Casimir bounds for V₁₀ as a 10-site fragment of the triangular lattice

Sites 1, 2, 3, 5, 8, 10 are V³⁺ (s = 1); sites 4, 6, 7, 9 are V⁴⁺ (s = 1/2). H = Σ J Sᵢ·Sⱼ over 18 bonds (model values, cm⁻¹):
J = 200 on 4–6, 4–7
J = 60 on 1–4, 2–4, 3–4, 4–5, 6–7, 6–9, 7–9, 8–9, 9–10
J = 40 on 3–6, 5–7, 6–8, 7–10
J = 20 on 1–2, 1–3, 2–5
Bound E₀, the lowest of its 11,664 energies, by splitting H into solvable pieces.

Bounds are rounded outwards (lower ones down, upper ones up). Gaps, the slack and its shares come from the printed numbers.

If H is a sum of pieces, E₀ is at least the sum of their lowest eigenvalues. S(A) sums the spins on the sites A, so S(A)² = Σ s(s+1) + 2Σ Sᵢ·Sⱼ. Two such spins of sizes a and b, coupled to c (written a ⊗ b → c), have S(A)·S(B) = [c(c+1) − a(a+1) − b(b+1)]/2. Images are under (1 2)(3 5)(6 7)(8 10).

Minimizing each bond, E₀ ≥ −3×20×1×(1 + 1) − 6×60×(1/2)×(1 + 1) − 4×40×(1/2)×(1 + 1) − 2×200×(1/2)×(1/2 + 1) − 3×60×(1/2)×(1/2 + 1) = −1075. That would need S₄·S(1,2,3,5,6,7) = −4×1 − 2×0.75 = −5.5, below its minimum −3.

A star is a site with some of its neighbours. A linear program shares the couplings among stars:
  60 S₄·S(1,2,3,5,6,7) ≥ −60×(1/2)×(5 + 1) = −180
  30 S₆·S(3,4,7,8) ≥ −30×(1/2)×(3 + 1) = −60; likewise S₇·S(4,5,6,10)
  60 S₉·S(6,7,8,10) ≥ −60×(1/2)×(3 + 1) = −120
  10 S₁·S(2,3) ≥ −10×1×(2 + 1) = −30; likewise S₂·S(1,5)
  10 S₃·S(1,6) ≥ −10×1×(3/2 + 1) = −25; likewise S₅·S(2,7)
  100 S₄·S(6,7) ≥ −100×(1/2)×(1 + 1) = −100
  10 S₆·S(4,8) ≥ −10×(1/2)×(3/2 + 1) = −12.5; likewise S₇·S(4,10)
Pairs in several pieces get their full J: 2×10 = 20 on 1–2, 1–3; 30 + 10 = 40 on 3–6, 6–8; 100 + 60 + 30 + 10 = 200 on 4–6; 2×30 = 60 on 6–7 (and pairs equivalent by symmetry). So E₀ ≥ −180 − 2×60 − 120 − 2×30 − 2×25 − 100 − 2×12.5 = −655. No weights do better: ⟨Sᵢ·Sⱼ⟩ = −1 on 1–2; −2 on 1–3, 2–5; −0.5 on 1–4, 2–4, 3–4, 3–6, 4–5, 4–6, 4–7, 5–7; −0.25 on 6–7, 6–9, 7–9; −0.75 on 6–8, 7–10, 8–9, 9–10 obeys all such inequalities at this energy. But it makes S(1,3,4)² = 4.75 + 2×(−2 − 2×0.5) = −1.25, below its minimum 0.75.

Adding triangles:
  20 S₄·S(1,2,6,7) ≥ −20×(1/2)×(3 + 1) = −40
  60 S₉·S(6,7,8,10) ≥ −60×(1/2)×(3 + 1) = −120
  40 S₄·S(3,6,7) ≥ −40×(1/2)×(2 + 1) = −60; likewise S₄·S(5,6,7)
  40 S₆·S(3,4,8) ≥ −40×(1/2)×(5/2 + 1) = −70; likewise S₇·S(4,5,10)
  10 S(1,2,4)² ≥ 10×(1/2)×(3/2) = 7.5
  10 S(1,3,4)² ≥ 10×(1/2)×(3/2) = 7.5; likewise S(2,4,5)²
  30 S(4,6,7)² ≥ 30×(1/2)×(3/2) = 22.5
Pairs in several pieces get their full J: 3×20 = 60 on 1–4; 40 + 20 = 60 on 3–4; 60 + 3×40 + 20 = 200 on 4–6 (and pairs equivalent by symmetry). Subtract the squares' s(s+1) terms, 120×0.75 + 60×2 = 210. So E₀ ≥ −40 − 120 − 2×60 − 2×70 + 7.5 + 2×7.5 + 22.5 − 210 = −585. Bicliques such as S(1,4)·S(2,3) gain nothing.

Any state's mean energy bounds E₀ from above. A collinear state with 2, 3, 6, 7, 9 down frustrates 1–4, 3–6, 4–5, 6–7, 6–9, 7–9 and gives −2×50 − 4×30 − 6×20 + 3×15 + 20 + 2×30 = −215. In a coupled state Sᵢ acts as gᵢS(A) (projection theorem), with g = 1 at first. Joining A to B adds the energy K times the product S(A)·S(B), where K = Σ J gᵢgⱼ over the bonds between them:
  Align S(1,5) to 2: g = 1/2.
  Align S(2,3) to 2: g = 1/2.
  Align S(6,7) to 1: g = 1/2, inner bonds 60×0.25 = 15.
  Align S(8,10) to 2: g = 1/2.
  S(1,5) with S(2,3), 2 ⊗ 2 → 0: product (0 − 6 − 6)/2 = −6, K = 3×20×(1/2)×(1/2) = 15, energy −90.
  S₄ with S(6,7), 1/2 ⊗ 1 → 1/2: product (0.75 − 0.75 − 2)/2 = −1, K = 2×200×(1/2) = 200, energy −200; g scales by (0.75 − 1)/0.75 = −1/3 and 4/3.
  S(8,10) with S₉, 2 ⊗ 1/2 → 3/2: product (3.75 − 6 − 0.75)/2 = −1.5, K = 2×60×(1/2) = 60, energy −90; g scales by (6 − 1.5)/3.75 = 6/5 and −1/5.
  S(4,6,7) with S(8,9,10), 1/2 ⊗ 3/2 → 1: product (2 − 0.75 − 3.75)/2 = −1.25, K = 2×40×(3/5)×(2/3) + 2×60×(−1/5)×(2/3) = 16, energy −20.
So E₀ ≤ 15 − 2×90 − 200 − 20 = −385, with S = 1 carried by S(4,6…10).

method | certified E₀ | relative gap to −406.55
18 bonds | ≥ −1075.00 | 164%
+ 138 stars | ≥ −655.00 | 61%
+ 9 triangles | ≥ −585.00 | 44%
+ 9 bicliques | ≥ −585.00 | 44%
+ mixtures of S(A)², S(B)², S(A)·S(B) (0.8 s) | ≥ −444.76 | 9.4%
SDP, ⟨O†O⟩ ≥ 0 for O linear in the spins (25 moments, <0.1 s) | ≥ −629.70 | 55%
SDP, O quadratic (468 moments, 0.2 s) | ≥ −414.40 | 1.9%
collinear | ≤ −215.00 | 47%
coupled | ≤ −385.00 | 5.3%
diagonalization (blocks ≤ 530, 0.2 s) | −406.56 to −406.55 | 0

Uncertified ⟨Sᵢ·Sⱼ⟩, averaged over images, in the ground state (coupled state in brackets): −0.871 (−1.500) on 1–2, −1.747 (−1.500) on 1–3, −0.147 (0.000) on 1–4, 0.112 (0.000) on 3–4, −0.362 (0.000) on 3–6, −0.452 (−0.500) on 4–6, 0.177 (0.250) on 6–7, −0.525 (−0.500) on 6–8, 0.125 (0.167) on 6–9, −0.740 (−0.750) on 8–9. The last split's slack, −406.55 + 585 = 178.45, divides among its pieces by how far their means in that state (from unrounded correlations) exceed their minima:
piece | mean | minimum | share with images
40 S₄·S(3,6,7) | −31.7 | −60 | 32%
60 S₉·S(6,7,8,10) | −74 | −120 | 26%
40 S₆·S(3,4,8) | −53.6 | −70 | 18%
10 S(1,2,4)² | 24 | 7.5 | 9%
20 S₄·S(1,2,6,7) | −24 | −40 | 9%
10 S(1,3,4)² | 11.9 | 7.5 | 5%
30 S(4,6,7)² | 23.8 | 22.5 | 1%

Diagonalization finds S = 1 for the ground state. It puts other total spins, led by 0, above −400.05, so at least 6.5 cm⁻¹ higher.